An exciton in a cavity of radius 8: a lower bound from the local energy, built term by term

Particles 1 and 2 move with masses 1 and 2 and charges −1 and 1, around a fixed centre. The distances of 1 and 2 from the centre are a and b, and from each other u. Throughout, ∇² stands for Σ∇ᵢ²/mᵢ and ∇f·∇g for Σ∇ᵢf·∇ᵢg/mᵢ, summed over the moving particles. A hard wall confines them to a ≤ 8 and b ≤ 8. E is the ground-state energy. In units with ħ = 1, in which the Coulomb energy of unit charges at unit distance is 1,
  H = −∇²/2 + V, with V = −1/u.
A large variational calculation gives E ≈ −0.29635 (computed). The task is to prove a lower bound without a basis set.

The configurations are |a − b| ≤ u ≤ a + b, with a ≤ 8 and b ≤ 8. The cosines of the triangle's angles at 1, 2 and the centre are c₁ = (a² + u² − b²)/(2au), c₂ = (b² + u² − a²)/(2bu) and c = (a² + b² − u²)/(2ab). The lowest state is unique and has no nodes, so it is a function of a, b and u. With Δ = ∇²,
  |∇a|² = 1, |∇b|² = 1/2, |∇u|² = 3/2, ∇a·∇b = 0, ∇a·∇u = c₁, ∇b·∇u = c₂/2, Δa = 2/a, Δb = 1/b, Δu = 3/u.

The local energy of φ = exp(−S) is
  W = Hφ/φ = V + ΔS/2 − |∇S|²/2.
For any state ψ of this form, integration by parts gives ⟨ψ|H − W|ψ⟩ = ∫|∇ψ − ψ∇φ/φ|²/2 ≥ 0, so E ≥ inf W (Barta's inequality). Here S must be finite inside the region. It may have cusps, but no kink across a surface, which would add a delta function to W. W is concave in the coefficients of S, so optimizing them is a convex problem with one constraint for each configuration, and only a few constraints are active. Adding a multiple of f to S changes W at the rate Δf/2 − ∇S·∇f. It can raise the best bound by at most its coefficient times the sum of these rates, weighted by the active constraints' Lagrange multipliers. Limits are for ε → 0⁺. Where W diverges, the constraint is that its leading coefficient is not negative, and the rates are those of that coefficient. The rates use the printed coefficients. Multipliers and optimized values are only computed. The multipliers add up to 1, apart from those where W diverges, and negligible ones are left out. “Proved” means that W ≥ the bound, with its denominators cleared, was verified rigorously for all configurations by Bernstein subdivision. Proved bounds are rounded down, and the gaps and their percentages come from the bounds and E as printed.

Start with S = αu + β ln(64 − a²) + γ ln(64 − b²), for which
  W = (3α − 2)/(2u) − 3α²/4 − 3β/(64 − a²) + 2αβac₁/(64 − a²) − 2(β² + β)a²/(64 − a²)² − 3γ/(2(64 − b²)) + αγbc₂/(64 − b²) − (γ² + γ)b²/(64 − b²)².
With γ = 0, β = 0 and α = 0.667, E ≥ −0.334 is proved, which leaves a gap of 0.038 to the computed E.
At the optimum, the active constraints are:
  (1) a = 2, b = 4, u = 6 (in line on opposite sides of the centre): multiplier 0.7
  (2) a = 4, b = 2, u = 2 (in line on the same side of the centre): multiplier 0.22
  (3) a = 2, b = 2, u = 2 (60° apart as seen from the centre): multiplier 0.08
  (4) a = 2, b = 2, u = ε (particles 1 and 2 together): εW → 3α/2 − 1, multiplier 0.4
Constraint (1) lies on b = a + ℓ, u = 2a + ℓ for some ℓ, where
  W = (3α − 2)/(2(2a + ℓ)) − 3β/(64 − a²) − 2βa²/(64 − a²)² − 3γ/(2(8 + a + ℓ)(8 − a − ℓ)) − γ(a + ℓ)²/((8 + a + ℓ)²(8 − a − ℓ)²) − (α − 2βa/(64 − a²))²/2 − (α − 2γ(a + ℓ)/((8 + a + ℓ)(8 − a − ℓ)))²/4.

Each new term comes from a scan of simple ones, with constants sized from the variational wave function. Every candidate in turn is added, with all the coefficients roughly optimized, and one is picked by how much of the gap it closes, with a penalty for a long Δf. The other candidates shown are sampled afterwards, favouring those that gain, but leaving out any that beat it or nearly tie. Pairs of the candidates shown are tried too, though some may be skipped. A pair is kept only if it looks clearly better than those tried that include the term picked and have no tiny coefficient. The search also tries dropping a term that it added earlier, or changing any constant in it. These tries are reported only when they are adopted.

Round 1. About 190 candidates are tried for a term δf, including these:
  f = u², Δf = 9.
  f = (a − b)/(5 + u), Δf = 2/(a(5 + u)) − 1/(b(5 + u)) − 3(a − b)/(u(5 + u)²) + (c₂ − 2c₁)/(5 + u)² + 3(a − b)/(5 + u)³. It makes εW → −δ/14 at a = 2 + ε, b = ε, u = 2, and εW → δ/7 at a = ε, b = 2 + ε, u = 2, so δ = 0.
  f = u²/(30 + a + b + u), Δf = 9/(30 + a + b + u) − 2u²/(a(30 + a + b + u)²) − u²/(b(30 + a + b + u)²) − u(9 + 4c₁ + 2c₂)/(30 + a + b + u)² + 2u²(3 + 2c₁ + c₂)/(30 + a + b + u)³. It makes εW → −δ/578 at a = 2 + ε, b = ε, u = 2, so δ ≤ 0.
  f = u²/(20 + a + b), Δf = 9/(20 + a + b) − 2u²/(a(20 + a + b)²) − u²/(b(20 + a + b)²) − 2u(2c₁ + c₂)/(20 + a + b)² + 3u²/(20 + a + b)³. It makes εW → −δ/242 at a = 2 + ε, b = ε, u = 2, so δ ≤ 0.
  f = (b − u)²/(1 + a), Δf = 2(b − u)/(b(1 + a)) − 6(b − u)/(u(1 + a)) + 2(2 − c₂)/(1 + a) − 2(b − u)²/(a(1 + a)²) + 4c₁(b − u)/(1 + a)² + 2(b − u)²/(1 + a)³. It makes εW → −2δ/3 at a = 2 + ε, b = ε, u = 2, so δ ≤ 0.
  f = ab/(10 + a + b + u), Δf = a/(b(10 + a + b + u)) + 2b/(a(10 + a + b + u)) − a(2 + c₂)/(10 + a + b + u)² − 3ab/(u(10 + a + b + u)²) − 2b(2 + c₁)/(10 + a + b + u)² + 2ab(3 + 2c₁ + c₂)/(10 + a + b + u)³. It makes εW → δ/14 at a = 2 + ε, b = ε, u = 2, so δ ≥ 0.
  f = u³, Δf = 18u.
The rates are left out, because not all their weighted sums are reliable.
With all the coefficients optimized again:
  f | best δ | bound
  u² | −0.0049 | −0.325
  u²/(30 + a + b + u) | −0.24 | −0.327
  u²/(20 + a + b) | −0.11 | −0.327
  (b − u)²/(1 + a) | no gain (meaning under about 1% of what is left to gain)
  ab/(10 + a + b + u) | no gain
  u³ | −0.00083 | −0.329
Keep u², so that S = αu + β ln(64 − a²) + γ ln(64 − b²) + δu².
With δ = −0.005, γ = −0.5, β = −0.3 and α = 0.668, E ≥ −0.327 is proved, which leaves a gap of 0.031.
At the optimum, the active constraints are:
  (1) a = 1.67, b = 0.69, u = 0.98 (in line on the same side of the centre): multiplier 0.55
  (2) a = 6.2, b = 3.1, u = 3.1 (in line on the same side of the centre): multiplier 0.24
  (3) a = 2.8, b = 6.8, u = 4 (in line on the same side of the centre): multiplier 0.21
Constraint (1) lies on a = b + ℓ, u = ℓ for some ℓ, where
  W = (3α − 2)/(2ℓ) + 9δ/2 − 3γ/(2(64 − b²)) − γb²/(64 − b²)² − 3β/((8 + b + ℓ)(8 − b − ℓ)) − 2β(b + ℓ)²/((8 + b + ℓ)²(8 − b − ℓ)²) − (α + 2δℓ − 2β(b + ℓ)/((8 + b + ℓ)(8 − b − ℓ)))²/2 − (α + 2δℓ + 2γb/(64 − b²))²/4.

Round 2. About 190 candidates are tried for a term ηf, including these:
  f = a²/(2 + b + u), Δf = 6/(2 + b + u) − a²/(b(2 + b + u)²) − 3a²/(u(2 + b + u)²) − 4ac₁/(2 + b + u)² + 2a²(2 + c₂)/(2 + b + u)³. It makes εW → −η/8 at a = 2 + ε, b = ε, u = 2, so η ≤ 0.
  f = ln(20 + (b − u)²), Δf = 2(b − u)/(b(20 + (b − u)²)) − 6(b − u)/(u(20 + (b − u)²)) + 2(2 − c₂)/(20 + (b − u)²) + 4(b − u)²(c₂ − 2)/(20 + (b − u)²)². It makes εW → −η/12 at a = 2 + ε, b = ε, u = 2, so η ≤ 0.
  f = ln(2 + (b − u)²), Δf = 2(b − u)/(b(2 + (b − u)²)) − 6(b − u)/(u(2 + (b − u)²)) + 2(2 − c₂)/(2 + (b − u)²) + 4(b − u)²(c₂ − 2)/(2 + (b − u)²)². It makes εW → −η/3 at a = 2 + ε, b = ε, u = 2, so η ≤ 0.
  f = ln(5 + u²), Δf = 9/(5 + u²) − 6u²/(5 + u²)².
  f = b²u², Δf = 9b² + 3u² + 4buc₂.
  f = ln(10 + b), Δf = 1/(b(10 + b)) − 1/(2(10 + b)²). It makes εW → η/20 at a = 2 + ε, b = ε, u = 2, so η ≥ 0.
  f = ab, Δf = a/b + 2b/a. It makes εW → η at a = 2 + ε, b = ε, u = 2, so η ≥ 0.
With all the coefficients optimized again:
  f | rates at (1), (2), (3) | weighted sum | best η | bound
  a²/(2 + b + u) | −0.32, −0.85, 0.60 | −0.25 | no gain
  ln(20 + (b − u)²) | 0.13, 0.15, 0.075 | 0.12 | no gain
  ln(2 + (b − u)²) | 1.2, 1.5, 0.11 | 1.0 | no gain
  ln(5 + u²) | 0.35, −0.28, −0.31 | 0.060 | 0.010 | −0.3249
  b²u² | 1.7, −8.2, −230 | −49 | −0.00013 | −0.3231
  ln(10 + b) | 0.096, 0.033, −0.027 | 0.055 | 0.24 | −0.3238
  ab | 1.7, 0.87, 5.3 | 2.3 | 0.013 | −0.3169
Keep ab, so that S = αu + β ln(64 − a²) + γ ln(64 − b²) + δu² + ηab.
With η = 0.013, δ = −0.0077, γ = −0.63, β = −0.27 and α = 0.67, E ≥ −0.318 is proved, which leaves a gap of 0.022.
At the optimum, the active constraints are:
  (1) a = 2.29, b = 1.94, u = 1.32 (35° apart as seen from the centre): multiplier 0.56
  (2) a = 5.9, b = 4.5, u = 1.4 (in line on the same side of the centre): multiplier 0.17
  (3) a = 0.8, b = 0.6, u = 1.351 (149° apart as seen from the centre): multiplier 0.16
  (4) a = 4, b = 7, u = 11 (in line on opposite sides of the centre): multiplier 0.07
  (5) a = 5.01, b = 7.26, u = 2.25 (in line on the same side of the centre): multiplier 0.04
Constraint (5) lies on b = a + ℓ, u = ℓ for some ℓ, where
  W = η(a + ℓ)/a + (3α − 2)/(2ℓ) + 9δ/2 − 3β/(64 − a²) − 2βa²/(64 − a²)² − 3γ/(2(8 + a + ℓ)(8 − a − ℓ)) − γ(a + ℓ)²/((8 + a + ℓ)²(8 − a − ℓ)²) + ηa/(2(a + ℓ)) − (α − η(a + ℓ) + 2δℓ + 2βa/(64 − a²))²/2 − (α + 2δℓ + ηa − 2γ(a + ℓ)/((8 + a + ℓ)(8 − a − ℓ)))²/4.

Round 3. About 190 candidates are tried for a term ζf, including these:
  f = ln(100 + a² + b²), Δf = 9/(100 + a² + b²) − 4a²/(100 + a² + b²)² − 2b²/(100 + a² + b²)².
  f = ln(50 + b²), Δf = 3/(50 + b²) − 2b²/(50 + b²)².
  f = b²/(20 + a + u), Δf = 3/(20 + a + u) − 2b²/(a(20 + a + u)²) − 3b²/(u(20 + a + u)²) − 2bc₂/(20 + a + u)² + b²(5 + 4c₁)/(20 + a + u)³.
  f = a²u, Δf = 3a²/u + 6u + 4ac₁.
With all the coefficients optimized again:
  f | rates at (1), (2), (3), (4), (5) | weighted sum | best ζ | bound
  ln(100 + a² + b²) | 0.022, −0.024, 0.030, −0.055, −0.013 | 0.0087 | 0.18 | −0.3162
  ln(50 + b²) | 0.023, 0.046, 0.022, −0.070, −0.097 | 0.015 | 0.51 | −0.3124
  b²/(20 + a + u) | 0.055, 0.15, 0.049, −0.13, −0.36 | 0.041 | 0.090 | −0.3146
  a²u | 4.7, 3.7, 4.3, −32, −6.7 | 1.4 | no gain
Keep ln(50 + b²), so that S = αu + β ln(64 − a²) + γ ln(64 − b²) + δu² + ηab + ζ ln(50 + b²).
With ζ = 0.5, η = 0.009, δ = −0.0075, γ = −0.5, β = −0.33 and α = 0.668, E ≥ −0.3125 is proved, which leaves a gap of 0.016.
At the optimum, the active constraints are:
  (1) a = 3.06, b = 3.28, u = 1.24 (22° apart as seen from the centre): multiplier 0.63
  (2) a = 6.5, b = 5, u = 1.5 (in line on the same side of the centre): multiplier 0.21
  (3) a = 2.9, b = 6.7, u = 9.6 (in line on opposite sides of the centre): multiplier 0.09
  (4) a = 4.4, b = 7, u = 2.6 (in line on the same side of the centre): multiplier 0.07

Round 4. About 190 candidates are tried for a term κf, including these:
  f = b², Δf = 3.
  f = (a² − b²)²/(5 + u), Δf = 6(a² − b²)/(5 + u) + 8a²/(5 + u) + 4b²/(5 + u) − 3(a² − b²)²/(u(5 + u)²) − 8ac₁(a² − b²)/(5 + u)² + 4bc₂(a² − b²)/(5 + u)² + 3(a² − b²)²/(5 + u)³.
  f = (a − b)²/(20 + a + b)³, Δf = 4(a − b)/(a(20 + a + b)³) − 2(a − b)/(b(20 + a + b)³) + 3/(20 + a + b)³ − 6(a − b)²/(a(20 + a + b)⁴) − 3(a − b)²/(b(20 + a + b)⁴) − 6(a − b)/(20 + a + b)⁴ + 18(a − b)²/(20 + a + b)⁵.
  f = ab/(30 + a + b + u), Δf = a/(b(30 + a + b + u)) + 2b/(a(30 + a + b + u)) − a(2 + c₂)/(30 + a + b + u)² − 3ab/(u(30 + a + b + u)²) − 2b(2 + c₁)/(30 + a + b + u)² + 2ab(3 + 2c₁ + c₂)/(30 + a + b + u)³.
  f = ab/(20 + a + b)², Δf = a/(b(20 + a + b)²) + 2b/(a(20 + a + b)²) − 4a/(20 + a + b)³ − 8b/(20 + a + b)³ + 9ab/(20 + a + b)⁴.
  f = u³.
With all the coefficients optimized again:
  f | rates at (1), (2), (3), (4) | weighted sum | best κ | bound
  b² | 0.263, 3.46, −5.01, −6.94 | −0.044 | no gain
  (a² − b²)²/(5 + u) | 8.4, −42, −7.4, −94 | −11 | −0.00060 | −0.3093
  (a − b)²/(20 + a + b)³ | 0.000077, −0.000052, 0.000077, −0.00016 | 0.000033 | 41 | −0.3114
  ab/(30 + a + b + u) | 0.0125, −0.0352, −0.0542, 0.0664 | 0.00025 | no gain
  ab/(20 + a + b)² | 0.00035, −0.0012, −0.0029, 0.0020 | −0.00015 | −2.2 | −0.3122
  u³ | 6.5, 6.2, −220, 1.0 | −14 | −0.000047 | −0.3120
Keep (a² − b²)²/(5 + u), so that S = αu + β ln(64 − a²) + γ ln(64 − b²) + δu² + ηab + ζ ln(50 + b²) + κ(a² − b²)²/(5 + u).
With κ = −0.0006, ζ = 0.6, η = 0, δ = −0.008, γ = −0.67, β = −0.58 and α = 0.669, E ≥ −0.3099 is proved, which leaves a gap of 0.014.

So far, S = 0.669u − 0.58 ln(64 − a²) − 0.67 ln(64 − b²) − 0.008u² + 0.6 ln(50 + b²) − 0.0006(a² − b²)²/(5 + u)
gives E ≥ −0.3099. The gap is 36% of the first one. Optimized, all the terms give −0.3093, and leaving out one that was added earlier would give:
  without u²: −0.333
  without ab: −0.3093
  without ln(50 + b²): −0.3160

The search went further. Those steps are left out, as each gained little or was not proved, but they did lead to a better bound. The best one proved is E ≥ −0.3055, which leaves a gap of 0.0092, and comes from
  S = 0.6674u − 0.616 ln(64 − a²) − 0.59 ln(64 − b²) − 0.0067u² − 0.5 ln(50 + b²) − 0.0005(a² − b²)²/(5 + u) − 0.00006b²u² + 0.02b² − 0.00003(a² − b²)².